Bounds on the magnetization curve of the spin-1 Heisenberg antiferromagnet on the pendant-spin NiAs net, J = (1, 1, 1/3)

Spins 1 sit on the infinite NiAs net with one extra site hanging from every site. Its 3D cell has eight sites (A1, A2, B1, B2, C1, C2, D1, D2), and B1(−1,0,0) is B1 shifted by (−1,0,0) cells. Each cell's 16 bonds form three symmetry classes:
class 1, J₁ = 1: A1–B1, A1–B1(−1,0,0), A1–B1(0,1,0), A1–B2, A1–B2(1,0,0), A1–B2(0,−1,0), A2–B1, A2–B1(−1,0,0), A2–B1(0,1,0), A2–B2(0,0,1), A2–B2(1,0,1), A2–B2(0,−1,1) (making a connected net)
class 2, J₂ = 1: A1–C2, A2–C1 (to the pendant sites, making dimers)
class 3, J₃ = 1/3: B1–D2, B2–D1 (to the pendant sites, making dimers)
H = Σ J Sᵢ·Sⱼ − h Σ Sᶻᵢ counts each bond once, with ħ = 1. Bound the ground-state energy per site e at every h ≥ 0, and the field h* at which all spins become polarized.

Decimal bounds and ranges are rounded outwards (lower ends down, upper ends up). Gaps and the trial energy's size come from the rounded bounds.

Let c₁, c₂, c₃ be the mean of ⟨S·S⟩ over each class, and m that of ⟨Sᶻ⟩, which by site letter is m = (1/4)m(A) + (1/4)m(B) + (1/4)m(C) + (1/4)m(D). Then e = (3/2)c₁ + (1/4)c₂ + (1/12)c₃ − hm. A piece with total spin T has Tᶻ ≤ T, so any rising line under its levels, plotted against T, is an operator inequality in Tᶻ. Averaged over the piece's symmetry copies, it holds for these means in any state. S₁, S₂, … are a piece's spins as listed, and a sum of spins shares its letter with its quantum number.

The bond A1–B1 has levels −2, −1, 1 at T = 0, 1, 2, so c₁ ≥ max[−2, m(A) + m(B) − 2, 2m(A) + 2m(B) − 3].
The bond A1–C2 likewise gives c₂ ≥ max[−2, m(A) + m(C) − 2, 2m(A) + 2m(C) − 3].
The bond B1–D2 likewise gives c₃ ≥ max[−2, m(B) + m(D) − 2, 2m(B) + 2m(D) − 3].
(a) On the complete bipartite graph of 2 + 3 sites {A1, A2, B1, B1(−1,0,0), B1(0,1,0)}, K = S₁+S₂, L = S₃+S₄+S₅ and T = K+L give K·L = (1/2)T(T+1) − (1/2)L(L+1) − (1/2)K(K+1). Its lowest level for each T is −6, −8, −6, −3, 1, 6 at T = 0, 1, 2, 3, 4, 5, and Tᶻ averages to 2m(A) + 3m(B). So
  6c₁ ≥ max[−8, 4m(A) + 6m(B) − 10, 6m(A) + 9m(B) − 12, 8m(A) + 12m(B) − 15, 10m(A) + 15m(B) − 19].
(b) On the seven-arm star {A1, B1, B2, C2, B1(−1,0,0), B1(0,1,0), B2(1,0,0), B2(0,−1,0)}, K = S₂+…+S₈ and T = S₁+K give S₁·K = (1/2)T(T+1) − (1/2)K(K+1) − 1. Its lowest level for each T is −2, −3, −4, −5, −6, −7, −8, −1, 7 at T = 0, 1, 2, 3, 4, 5, 6, 7, 8, and Tᶻ averages to m(A) + 6m(B) + m(C). So
  6c₁ + c₂ ≥ max[−8, 7m(A) + 42m(B) + 7m(C) − 50, 8m(A) + 48m(B) + 8m(C) − 57].
(c) On the two-arm star {B1, A1, D2}, K = S₂+S₃ and T = S₁+K give S₁·K = (1/2)T(T+1) − (1/2)K(K+1) − 1. Its lowest level for each T is −2, −3, −1, 2 at T = 0, 1, 2, 3, and Tᶻ averages to m(A) + m(B) + m(D). So
  c₁ + c₃ ≥ max[−3, 2m(A) + 2m(B) + 2m(D) − 5, 3m(A) + 3m(B) + 3m(D) − 7].

Minimizing e under these, with c₁ ≤ 1, c₂ ≤ 1, c₃ ≤ 1, |m(A)| ≤ 1, |m(B)| ≤ 1, |m(C)| ≤ 1 and |m(D)| ≤ 1, gives a broken line:
h | optimal c₁, c₂, c₃ | optimal m(A), m(B), m(C), m(D) | e ≥
0 to 1/21 | −1, −2, −2 | 1, 0, −1, 0 | −13/6
1/21 to 1/12 | −7/6, −1, −11/6 | 5/6, −1/18, 1/6, 2/9 | −155/72 − (7/24)h
1/12 to 1/3 | −4/3, 0, −5/3 | 2/3, −1/9, 5/6, 4/9 | −77/36 − (11/24)h
1/3 to 7/12 | −4/3, 0, −4/3 | 1/2, 0, 1, 2/3 | −19/9 − (13/24)h
7/12 to 2/3 | −9/7, −2/7, −1 | 5/14, 1/7, 1, 6/7 | −25/12 − (33/56)h
2/3 to 134/21 | −9/7, −2/7, −5/7 | 5/14, 1/7, 1, 1 | −173/84 − (5/8)h
134/21 to 20/3 | −1, 0, −1/3 | 1/2, 1/3, 1, 1 | −55/36 − (17/24)h
20/3 to 31/3 | −1, 1, 0 | 1, 0, 1, 1 | −5/4 − (3/4)h
31/3 to 37/3 | −1/2, 1/2, 1/4 | 3/4, 1/2, 1, 1 | −29/48 − (13/16)h
37/3 to 38/3 | 0, 1/2, 1/2 | 3/4, 3/4, 1, 1 | 1/6 − (7/8)h
38/3 to 202/15 | 1/6, 1/2, 2/3 | 3/4, 5/6, 1, 1 | 31/72 − (43/48)h
above 202/15 | 1, 1, 1 | 1, 1, 1, 1 | 11/6 − h
As e is concave in h, and its slope is at least −1, only the corners need proof, each by a positive combination of the inequalities. For example:
  h = 0: e = (1/12)c₃ + (1/4)(6c₁ + c₂) ≥ −1/6 − 2 = −13/6
  h = 134/21: e = (23/21)(−m(C)) + (10/7)(−m(D)) + (1/4)(c₂ − 2m(A) − 2m(C)) + (1/84)(c₃ − 2m(B) − 2m(D)) + (10/21)(3c₁ − 2m(A) − 3m(B)) + (1/14)(c₁ + c₃ − 2m(A) − 2m(B) − 2m(D)) ≥ −23/21 − 10/7 − 3/4 − 1/28 − 50/21 − 5/14 = −127/21
  h = 202/15: e = (43/15)(−m(C)) + (16/5)(−m(D)) + (11/10)(c₁ − 2m(A) − 2m(B)) + (1/4)(c₂ − 2m(A) − 2m(C)) + (1/12)(c₃ − 2m(B) − 2m(D)) + (1/15)(6c₁ − 10m(A) − 15m(B)) ≥ −43/15 − 16/5 − 33/10 − 3/4 − 1/4 − 19/15 = −349/30

Trial states give upper bounds. In the cone state the spins have azimuth 0° at A1, 0° at A2, 180° at B1, 180° at B2, 180° at C1, 180° at C2, 0° at D1, 0° at D2 in every cell, and one polar angle θ. So e ≤ −(11/6) sin²θ + (11/6) cos²θ − h cos θ, which is least at cos θ = (3/22)h, up to 1.
State 1 has A1, A2, D1 and D2 down and the rest up: c₁ = −1, c₂ = −1, c₃ = −1 and m = 0, so e ≤ −11/6.
State 2 has A1 and A2 down and the rest up: c₁ = −1, c₂ = −1, c₃ = 1 and m = 1/2, so e ≤ −5/3 − (1/2)h.
State 3 has all spins up: c₁ = 1, c₂ = 1, c₃ = 1 and m = 1, so e ≤ 11/6 − h.

The pieces are added one at a time below. Gaps are relative to 1.833, the size of the trial energy at h = 0. The last column is what the inequalities allow once e is at most the trial energy, before that is rounded.
h | e ≥ from bonds | with (a) | with (b) | with (c) | e ≤ | gap | m over its saturated value
0 | −3.667 | −2.667 | −2.167 | −2.167 | −1.833 (state 1) | 18% | ≤ 0.67
2 | −4.417 | −3.445 | −3.334 | −3.310 | −2.666 (state 2) | 35% | 0.25 to 0.76
4 | −5.417 | −4.612 | −4.584 | −4.560 | −3.666 (state 2) | 49% | 0.38 to 0.84
6 | −6.417 | −5.862 | −5.862 | −5.810 | −4.666 (state 2) | 62% | 0.42 to 0.94
8 | −7.667 | −7.334 | −7.334 | −7.250 | −6.166 (state 3) | 59% | 0.50 to 1.00
10 | −9.167 | −8.834 | −8.834 | −8.750 | −8.166 (state 3) | 32% | 0.60 to 1.00
12 | −10.667 | −10.375 | −10.375 | −10.355 | −10.166 (state 3) | 10% | 0.73 to 1.00

Above h = 202/15 the lower bound equals the polarized state's energy, so h* ≤ 202/15. The cone is lower than that state up to h = 22/3. Small tilts εu, with u = 9, 9, −8, −8, −1, −1, 0, 0 on A1, A2, B1, B2, C1, C2, D1, D2, do better. As Σ(uᵢ − uⱼ)² is 3468, 200 and 128 by class, they change a cell's energy by ε²/2 times hΣSᵢuᵢ² − ΣJSᵢSⱼ(uᵢ − uⱼ)² = 292h − 11132/3, which is negative for h < 2783/219. So 12.707 ≤ h* ≤ 13.467.